What does it cost to align the spins of Bk⁸²⁺?

Bk⁸²⁺ (phosphorus-like berkelium) has 15 electrons and a fixed nucleus, with H = Σᵢ(−½∇ᵢ² − 97/rᵢ) + W (continuum, nonrelativistic, atomic units), where W sums 1/rᵢⱼ over 105 pairs. Bound the lowest energy E(S) at total spin S = 1/2, 3/2, 5/2, 7/2, 9/2, 11/2, 13/2 and 15/2, and compare it with the ground state's, E₀.

Bounds, including those on the percentage cost of full polarization, are rounded outwards (lower ones down, upper ones up). Gaps and percentages come from the printed numbers.

The Hartree–Fock determinant [Ne] 3s² 3p³ ⁴S° gives E₀ ≤ −20114. A multiplet of spin S or more has a component with 15/2 + S electrons up and 15/2 − S down, which fill levels separately. Without W, shell n holds n² of each at −4704.5/n²:

S | up, by shell | down, by shell | Σ 1/(2n²) | E(S) ≥
1/2 | 1 + 4 + 3 | 1 + 4 + 2 | 41/18 | −21432
3/2 | 1 + 4 + 4 | 1 + 4 + 1 | 41/18 | −21432
5/2 | 1 + 4 + 5 | 1 + 4 | 41/18 | −21432
7/2 | 1 + 4 + 6 | 1 + 3 | 53/24 | −20779
9/2 | 1 + 4 + 7 | 1 + 2 | 77/36 | −20125
11/2 | 1 + 4 + 8 | 1 + 1 | 149/72 | −19472
13/2 | 1 + 4 + 9 | 1 | 2 | −18818
15/2 | 1 + 4 + 9 + 1 | 0 | 49/32 | −14408

This already excludes S ≥ 11/2 for the ground state. Smearing the 15 electrons to Gaussians of width s lowers their repulsion, and their difference from a screening charge (charges q shaped like exp(−r²/a²)) has a positive Coulomb energy. Dropping that square gives Onsager's inequality W ≥ Σᵢu(rᵢ) − D, with u(r) = maxₛ[Σq erf(r/√(a² + s²))/r − 1/(√(2π)s)] and D = ΣΣqq′/√(π(a² + a′²)). That leaves independent electrons, whose lowest levels we add up. In −½∇² − 97/r + u with no condition on the spin, (q, a) = (1.9, 0.016), (6.7, 0.046), (6.3, 0.13) gives D ≤ 1344.58 and, per electron, the lower bounds 1s² −4442.07, 2s² −1007.56, 2p⁶ −991.06, 3s² −422.62, 3p³ −416.13, so E₀ ≥ −18939.25 − 1344.58 ≥ −20284.

Refitting the screening for each S, and taking a determinant of that spin, brackets each excitation energy:

S | determinant | E(S) ≤ | E(S) ≥ | E(S) − E₀
1/2 | [Ne] 3s² 3p³ | −20112 | −20284 | 0 to 172
3/2 | [Ne] 3s² 3p³ | −20114 | −20284 | 0 to 170
5/2 | [Ne] 3s 3p³ 3d | −20098 | −20267 | 0 to 186
7/2 | 1s² 2s² 2p⁵ 3s 3p³ 3d² | −19523 | −19681 | 433 to 761
9/2 | 1s² 2s² 2p⁴ 3s 3p³ 3d³ | −18944 | −19090 | 1024 to 1340
11/2 | 1s² 2s² 2p³ 3s 3p³ 3d⁴ | −18361 | −18495 | 1619 to 1923
13/2 | 1s² 2s 2p³ 3s 3p³ 3d⁵ | −17763 | −17883 | 2231 to 2521
15/2 | 1s 2s 2p³ 3s 3p³ 3d⁵ 4s | −13529 | −13613 | 6501 to 6755

Here are the certificates for four of these rows. For S = 5/2, (q, a) = (1.9, 0.016), (6.6, 0.046), (6.4, 0.12) and D ≤ 1378.72 (the unrounded sum of self-energies near 90.0, 378, 136 and cross terms near 291, 113, 371). For S = 7/2, (q, a) = (1.9, 0.016), (5.9, 0.047), (7.1, 0.12) and D ≤ 1300.36 (the unrounded sum of self-energies near 90.0, 295, 168 and cross terms near 255, 126, 367). For S = 11/2, (q, a) = (1.9, 0.016), (4.5, 0.049), (8.5, 0.12) and D ≤ 1165.76 (the unrounded sum of self-energies near 90.0, 165, 240 and cross terms near 187, 151, 333). For S = 15/2, (q, a) = (1.7, 0.024), (5.8, 0.068), (7.4, 0.15) and D ≤ 932.84 (the unrounded sum of self-energies near 48.0, 197, 146 and cross terms near 154, 93.4, 294). Lower bounds on the filled levels:

subshell | S = 5/2 | S = 7/2 | S = 11/2 | S = 15/2
1s | 1↑ 1↓ −4439.01 | 1↑ 1↓ −4450.80 | 1↑ 1↓ −4472.40 | 1↑ −4522.38
2s | 1↑ 1↓ −1004.96 | 1↑ 1↓ −1010.10 | 1↑ 1↓ −1019.86 | 1↑ −1037.99
2p | 3↑ 3↓ −988.30 | 3↑ 2↓ −994.68 | 3↑ −1006.69 | 3↑ −1028.70
3s | 1↑ −421.48 | 1↑ −422.86 | 1↑ −425.51 | 1↑ −431.59
3p | 3↑ −414.87 | 3↑ −416.51 | 3↑ −419.67 | 3↑ −426.73
3d | 1↑ −404.28 | 2↑ −406.16 | 4↑ −409.84 | 5↑ −417.47
4s | empty | empty | empty | 1↑ −234.30

So E(5/2) ≥ −18888.11 − 1378.72 ≥ −20267, E(7/2) ≥ −18379.91 − 1300.36 ≥ −19681, E(11/2) ≥ −17328.47 − 1165.76 ≥ −18495 and E(15/2) ≥ −12679.90 − 932.84 ≥ −13613. As −19681 > −20114, every ground state of Bk⁸²⁺ has S ≤ 5/2. S = 5/2 is not excluded: its determinant is 16 above the best one, but its gap is 169. Between neighbouring rows the bounds prove E(5/2) < E(7/2), E(7/2) < E(9/2), E(9/2) < E(11/2), E(11/2) < E(13/2) and E(13/2) < E(15/2).

Each gap, split by evaluating the steps in the determinant, against its exchange energy X (uncertified):

S | gap | smearing loss | dropped square | the rest | X | gap/X
1/2 | 172 | 79 | 91 | 2 | 194 | 0.89
3/2 | 170 | 79 | 90 | 1 | 195 | 0.87
5/2 | 169 | 77 | 90 | 2 | 198 | 0.85
7/2 | 158 | 72 | 84 | 2 | 192 | 0.82
9/2 | 146 | 66 | 78 | 2 | 187 | 0.78
11/2 | 134 | 60 | 73 | 1 | 185 | 0.72
13/2 | 120 | 53 | 66 | 1 | 186 | 0.65
15/2 | 84 | 32 | 51 | 1 | 161 | 0.52

From S = 1/2 to 15/2 the antiparallel pairs, which no Fermi hole keeps apart, go from 56 to 0, and the smearing loss from 41% to 20% of X. Full polarization costs between 32.3% and 33.4% of the total binding energy.